Classical spins with Dzyaloshinskii–Moriya and single-ion terms on the triangular lattice, with J₁, D₁, J₂ and A

The infinite triangular lattice consists of the integer points (x, y), with metric R² = x² + xy + y². Each site has a classical unit vector S in three dimensions, and each pair of class 1 has the energy J₁ S·S′ + D₁ n·(S×S′) and each pair of class 2 has the energy J₂ S·S′. For the separation (x, y) from S to S′, n is the shortest integer vector along (x + y, −x, −y). Each site adds A(S_x + S_y + S_z)².

class | R² | example | pairs per site
1 | 1 | (0,0) to (1,0) | 3
2 | 3 | (0,0) to (1,1) | 3

Bound the ground-state energy per site, E₀, for (J₁, D₁, J₂, A) = (2, −5, −1, 3), (5, −1, 2, −3), (−6, −6, −2, −3) and (6, −2, 1, 1).

Decimal bounds are rounded outwards (lower ones down, upper ones up). Gaps come from the printed bounds.

The Luttinger–Tisza method relaxes |S| = 1 on every site to ⟨|S|²⟩ = 1 on average. The energy is then a quadratic form in Fourier modes, so E₀ ≥ min λ(k), where λ is the lowest eigenvalue of Λ = ½ Σ M e^(ik·r), summed over the separations r, with M the matrix of a bond S·MS′ (and twice the single-ion matrix at r = 0). Here k·r = ux + vy. The nonzero upper entries are
Λ(x,x) = Λ(y,y) = Λ(z,z) = J₁(cos u + cos(u−v) + cos v) + J₂(cos(2u−v) + cos(u+v) + cos(u−2v)) + A
Λ(x,y) = D₁(i sin(u−v) − i sin v) + A
Λ(x,z) = D₁(i sin u + i sin(u−v)) + A
Λ(y,z) = D₁(i sin u + i sin v) + A

Symmetric points of the zone, with some exact eigenvalues, are:
k₁ = (0°, 0°): 3J₁ + 3J₂ (×2), 3J₁ + 3J₂ + 3A
k₂ = (180°, 0°): −J₁ − J₂ (×2), 3A − J₁ − J₂
k₃ = (−120°, 120°): (6J₂ − 3J₁)/2 (×2), (6J₂ + 6A − 3J₁)/2

For (2, −5, −1, 3), the largest singular value of M is √54 in class 1 and 1 in class 2, and the single-ion term is at least 0, so term by term E₀ ≥ −3·√54 − 3·1 ≥ −25.05.
In floating point, λ = 3, −1, −6 at the symmetric points. The least found is −7.0969, at k = (155.9°, 77.9°). A grid of N steps along each reciprocal period misses at most B(2π/N)²/8, where B sums bounds on Λ's second derivatives in those phases. With B = 50, the grids N = 8, 64, 8192 (refined only where needed, in interval arithmetic) have the least λ = −6.8815, −7.0959, −7.0969, and so prove E₀ ≥ −10.8, −7.157, −7.0970. The eigenvector there is elliptical, with axis ratio 0.64.
Coplanar spins, optimized in the 14-site cell with periods (1,1), (7,−7) (directions not listed), have energies per site, coupling by coupling, of (−0.93012, −8.98054, 0.14828, 2.76825) and E ≤ −6.9941. So −7.0970 ≤ E₀ ≤ −6.9941. Relative to the size of the upper bound, the gaps were 258% (terms) and 1.5% (Luttinger–Tisza).

For (5, −1, 2, −3), the largest singular value of M is √27 in class 1 and 2 in class 2, and the single-ion term is at least −9, so term by term E₀ ≥ −3·√27 − 3·2 − 9 ≥ −30.59.
Here λ = 12, −16, −21/2 at the symmetric points. The least found is −16, at k₂. With B = 50, the grids N = 8, 64, 8192 each have the least λ = −16, and so prove E₀ ≥ −19.9, −16.061, −16.0001.
Collinear spins with periods (1,0), (−1,2), pointing along [1,1,1] at (0,0); [−1,−1,−1] at (0,1), have energies (−5, 0, −2, −9) and E = −16. So −16.0001 ≤ E₀ ≤ −16. The gaps were 91% (terms) and 0.00063% (Luttinger–Tisza, all from the grid and rounding).

For (−6, −6, −2, −3), the largest singular value of M is √108 in class 1 and 2 in class 2, and the single-ion term is at least −9, so term by term E₀ ≥ −3·√108 − 3·2 − 9 ≥ −46.18.
Here λ = −33, −1, −6 at the symmetric points. The least found is −33.9842, at k = (32.5°, 16.3°). With B = 84, the grids N = 8, 64, 8192 have the least λ = −33.1385, −33.9831, −33.98419, and so prove E₀ ≥ −39.7, −34.09, −33.9842, in 0.3 s. The eigenvector there is elliptical, with axis ratio 0.54.
Coplanar spins, optimized in the 23-site cell with periods (1,1), (−11,12) (directions not listed), have energies (−16.3357849, −6.4631956, −4.5230069, −6.2087119) and E ≤ −33.5306. So −33.9842 ≤ E₀ ≤ −33.5306. The gaps were 38% (terms) and 1.4% (Luttinger–Tisza).

For (6, −2, 1, 1), the largest singular value of M is √44 in class 1 and 1 in class 2, and the single-ion term is at least 0, so term by term E₀ ≥ −3·√44 − 3·1 ≥ −22.90.
Here λ = 21, −7, −6 at the symmetric points. The least found is −7.1389, at k = (160.6°, 0°). With B = 48, the grids N = 8, 64, 8192 have the least λ = −7, −7.1371, −7.1389, and so prove E₀ ≥ −10.8, −7.195, −7.1390, in 0.2 s. The eigenvector there is elliptical, with axis ratio 0.44.
Noncoplanar spins, optimized in the 28-site cell with periods (−2,4), (7,0) (directions not listed), have energies (−5.4057, −1.2060, −1, 0.4831) and E ≤ −7.1286. So −7.1390 ≤ E₀ ≤ −7.1286. The gaps were 221% (terms) and 0.15% (Luttinger–Tisza).